The hyperfine ground state of a colour centre with 16 nuclei

A spin 3/2, S₁, has H = Σ A S₁·I (model values, MHz) with 1 × ¹⁴N (I = 1, A = 60), 1 × ¹³C (I = 1/2, A = 30), 6 × ¹³C (I = 1/2, A = 24), 3 × ¹³C (I = 1/2, A = 10), 3 × ¹³C (I = 1/2, A = 8) and 2 × ¹³C (I = 1/2, A = 6). Bound the lowest energy E₀.

Bounds are rounded outwards (lower ones down, upper ones up), term by term in the sums for δ. Errors come from the printed bounds.

E₀ is at least the sum of the minima of H's parts, and for spins a ≤ b a dot product lies between −a(b+1) and ab. Nucleus by nucleus, E₀ ≥ −60×1×(3/2 + 1) − 30×(1/2)×(3/2 + 1) − 6×24×(1/2)×(3/2 + 1) − 3×10×(1/2)×(3/2 + 1) − 3×8×(1/2)×(3/2 + 1) − 2×6×(1/2)×(3/2 + 1) = −450.

Call the groups' total spins S₂ to S₇. A star of bonds has no sign problem, so by Perron–Frobenius the ground state has each at its largest size, K = 1 for S₂, 1/2 for S₃, 6×1/2 = 3 for S₄, 3×1/2 = 3/2 for S₅, 3×1/2 = 3/2 for S₆ and 2×1/2 = 1 for S₇. Lieb–Mattis gives its total spin, S = |1 + 1/2 + 3 + 3/2 + 3/2 + 1 − 3/2| = 7. The collinear state gives E₀ ≤ −(3/2)×(60×1 + 30×1/2 + 24×3 + 10×3/2 + 8×3/2 + 6×1) = −270, and group by group E₀ ≥ −60×1×(3/2 + 1) − 30×(1/2)×(3/2 + 1) − 24×(3/2)×(3 + 1) − 10×(3/2)×(3/2 + 1) − 8×(3/2)×(3/2 + 1) − 6×1×(3/2 + 1) = −414.

Slice the couplings into nested layers, each with one coupling to a sum of spins S(…):
  30 S₁·S₂ ≥ −30×1×(3/2 + 1) = −75
  6 S₁·S(2,3) ≥ −6×(3/2)×(3/2 + 1) = −22.5
  14 S₁·S(2,3,4) ≥ −14×(3/2)×(9/2 + 1) = −115.5
  2 S₁·S(2,3,4,5) ≥ −2×(3/2)×(6 + 1) = −21
  2 S₁·S(2…6) ≥ −2×(3/2)×(15/2 + 1) = −25.5
  6 S₁·S(2…7) ≥ −6×(3/2)×(17/2 + 1) = −85.5
So E₀ ≥ −345.

Split S₁ into 3 spins 1/2, and minimize each alone. For spin 1/2 and A > 0 the ground state has every group up and the central spin down, mixed with single flip-flops. Its energy is −ΣAK/2 − δ, where the secular equation reads δ = Σ A²K/(2ΣAK + 2δ − A). Here 2ΣAK = 360 and A²K = 60²×1 = 3600, 30²×1/2 = 450, 24²×3 = 1728, 10²×3/2 = 150, 8²×3/2 = 96, 6²×1 = 36. The right side falls with δ, so upper and lower bounds alternate, starting from half the largest A:
  δ ≤ 30 gives δ ≥ 3600/360 + 450/390 + 1728/396 + 150/410 + 96/412 + 36/414 ≥ 10 + 1.15 + 4.36 + 0.36 + 0.23 + 0.08 = 16.18
  δ ≥ 16.18 gives δ ≤ 3600/332.36 + 450/362.36 + 1728/368.36 + 150/382.36 + 96/384.36 + 36/386.36 ≤ 10.84 + 1.25 + 4.7 + 0.4 + 0.25 + 0.1 = 17.54
  δ ≤ 17.54 gives δ ≥ 3600/335.08 + 450/365.08 + 1728/371.08 + 150/385.08 + 96/387.08 + 36/389.08 ≥ 10.743 + 1.232 + 4.656 + 0.389 + 0.248 + 0.092 = 17.36
  δ ≥ 17.36 gives δ ≤ 3600/334.72 + 450/364.72 + 1728/370.72 + 150/384.72 + 96/386.72 + 36/388.72 ≤ 10.756 + 1.234 + 4.662 + 0.39 + 0.249 + 0.093 = 17.384
So E₀ ≥ −3×(360/4 + 17.384) = −322.152.

From above, couple spins of sizes a and b to c (a ⊗ b → c), step by step. In a coupled state Sᵢ acts as gᵢS(X) (projection theorem), with g = 1 at first. Joining X to Y adds the energy G times the product S(X)·S(Y), where G = Σ A gᵢgⱼ over the bonds between them:
  Align S(2,3,4) to 9/2: g = 1/9 for spin 1/2, 2/9 for spin 1 and 2/3 for spin 3.
  Align S(5,6,7) to 4: g = 1/4 for spin 1 and 3/8 for spin 3/2.
  S₁ with S(2,3,4), 3/2 ⊗ 9/2 → 3: product (12 − 3.75 − 24.75)/2 = −8.25, G = 60×(2/9) + 30×(1/9) + 24×(2/3) = 98/3, energy −269.5; g scales by (3.75 − 8.25)/12 = −3/8 and 11/8.
  S(1,2,3,4) with S(5,6,7), 3 ⊗ 4 → 7: product (56 − 12 − 20)/2 = 12, G = 10×(−3/8)×(3/8) + 8×(−3/8)×(3/8) + 6×(−3/8)×(1/4) = −99/32, energy −37.125.
So E₀ ≤ −269.5 − 37.125 = −306.625, with S = 7.

Diagonalizing 75 states certifies −318.15 ≤ E₀ ≤ −318.14 MHz. Measured from the upper end, and relative to the 48.14 that it gains below the collinear state, the errors are 274% for nuclei, 199% for groups, 56% for layers, 8.3% for δ and 24% for the coupled state. At total Sᶻ = 7, ⟨Sᶻ⟩ ≈ −1.217 for S₁, 0.857 for S₂, 0.476 for S₃, 2.902 for S₄, 1.491 for S₅, 1.494 for S₆ and 0.998 for S₇, which add up to it apart from rounding.